Stark shift of picolinic acid at 3 kV/cm

Treat picolinic acid (SMILES O=C(O)c1ccccn1), with the dihedrals O(terminal)–C–C–N near 180° and O–C–O–H near 0°, as a rigid rotor with principal axes a, b and c, ignoring nuclear spin and any torsion or inversion (whose tunnelling can average away a component of a real dipole). Its calculated dipole (B3LYP/def2-SVPD) is 2.5 D along the a axis and 0.32 D along the b axis. With no angular momentum about the field, a state is a function of the field's direction n = (x, y, z) in the frame (a, b, c). In GHz, with its rounded rotational constants, a coupling of 0.5034 per D·kV/cm and L = −i n×∇ on the unit sphere,

H = 3.96 L_x² + 1.26 L_y² + 0.956 L_z² − 3.78x − 0.48y.

Bound its lowest eigenvalue E, and how well 3 kV/cm orients the dipole. All claims are about this model, not about experiment.

Bounds, including derived ones and any figure marked "at least", are rounded outwards (lower ones down, upper ones up), and the field term's minimum is rounded down. Gaps and percentages come from the printed bounds.

The field term alone gives E ≥ −3.81036. To use the kinetic energy, take Barta's bound E ≥ min Hψ/ψ with ψ = exp(k·n). The linear part of this local energy is (2.216k_x − 3.78)x + (4.916k_y − 0.48)y, when k_z = 0, and the rest is −3.96(n×k)_x² − 1.26(n×k)_y² − 0.956(n×k)_z². Cancelling the linear part, with k ≈ (1.71, 0.0976, 0), proves E ≥ −3.71. The better choice k = (1, 0.07, 0) has

Hψ/ψ ≈ −1.564x − 0.1359y − 0.0047x² + 0.1338xy − 0.956y² − 1.2794z².

Add 1.28(x² + y² + z² − 1), which is zero, and complete the squares:

1.275(x + 0.05247y − 0.6132)² + 0.3205(y − 0.08395)² + 0.000596z² − 1.7618.

Done in exact fractions, this gives E ≥ −1.762.

From above, k = (1.2, 0.08, 0) has |⟨n⟩| = coth 2|k| − 1/(2|k|) = 0.600675, with |k| = 1.20266, and energy (0.600675/1.20266)(1.108·1.2² + 2.458·0.08² − 3.78·1.2 − 0.48·0.08). Hence E ≤ −1.479.

For a convergent ladder, keep the spherical harmonics up to J, and within the rest replace the field term by its minimum, about −3.81036. That lowers H and leaves only shell J + 1 coupled; higher shells lie above 0.956(J + 2)(J + 3) − 3.81036. At J = 0 the coupled levels solve E = −3.78²/[3(−1.594 − E)] − 0.48²/[3(1.106 − E)], the rest of shell 1 lies at 1.410, and the bound is the least of all these.

J | lower | Ritz (upper) | gap/|E| | time
0 | −3.2 | 0 | 214% | 4 ms
1 | −1.62 | −1.34 | 19% | 6 ms
2 | −1.4938 | −1.4873 | 0.44% | 5 ms
3 | −1.492086 | −1.492024 | 0.0042% | 5 ms
4 | −1.4920760 | −1.4920757 | 2.0×10⁻⁵% | 6 ms
5 | −1.4920760 | −1.4920759 | 6.7×10⁻⁶% | 10 ms

So the exponentials miss E by 18% from below and 0.88% from above, and the ladder passes them at J = 1 and J = 2. Second-order perturbation theory, −(3.78²/2.216 + 0.48²/4.916)/3 = −2.165, is too low by at least 0.67. Harmonic libration about the field, with quanta 2.699 and 3.151, gives half their sum less 3.81036, or −0.885, too high by at least 0.60. Taken alone, the dipole along a gives [−1.4822, −1.4821] and the dipole along b gives [−0.015590, −0.015589]; their sum is too low by at least 0.0056.

E is concave in the field, and its slope against the relative field is −√(3.78² + 0.48²)⟨cos⟩, for the angle between dipole and field. At 2.97 and 3.03 kV/cm it is at least −1.468976 and −1.515256, against at most −1.492075 midway. So (−1.468976 + 1.492075)/0.01 ≤ √(3.78² + 0.48²)⟨cos⟩ ≤ (−1.492075 + 1.515256)/0.01, and for picolinic acid ⟨cos⟩ lies in [0.6062, 0.6084]. The last Ritz state has ⟨n⟩ = (0.607, 0.042, 0), uncertified, for a dipole along (0.992, 0.126, 0). The next eigenvalue of this H, 2.216 above E without a field, lies in [2.788876, 2.788877] by the last row's matrices, which is 4.28095 to 4.28096 above it.

Gaps and ratios use the printed bounds unless stated. Intermediate decimals and uncertified values are each rounded from full precision. The comparisons with E use the table's best bounds, which are tighter than the worked exponentials'.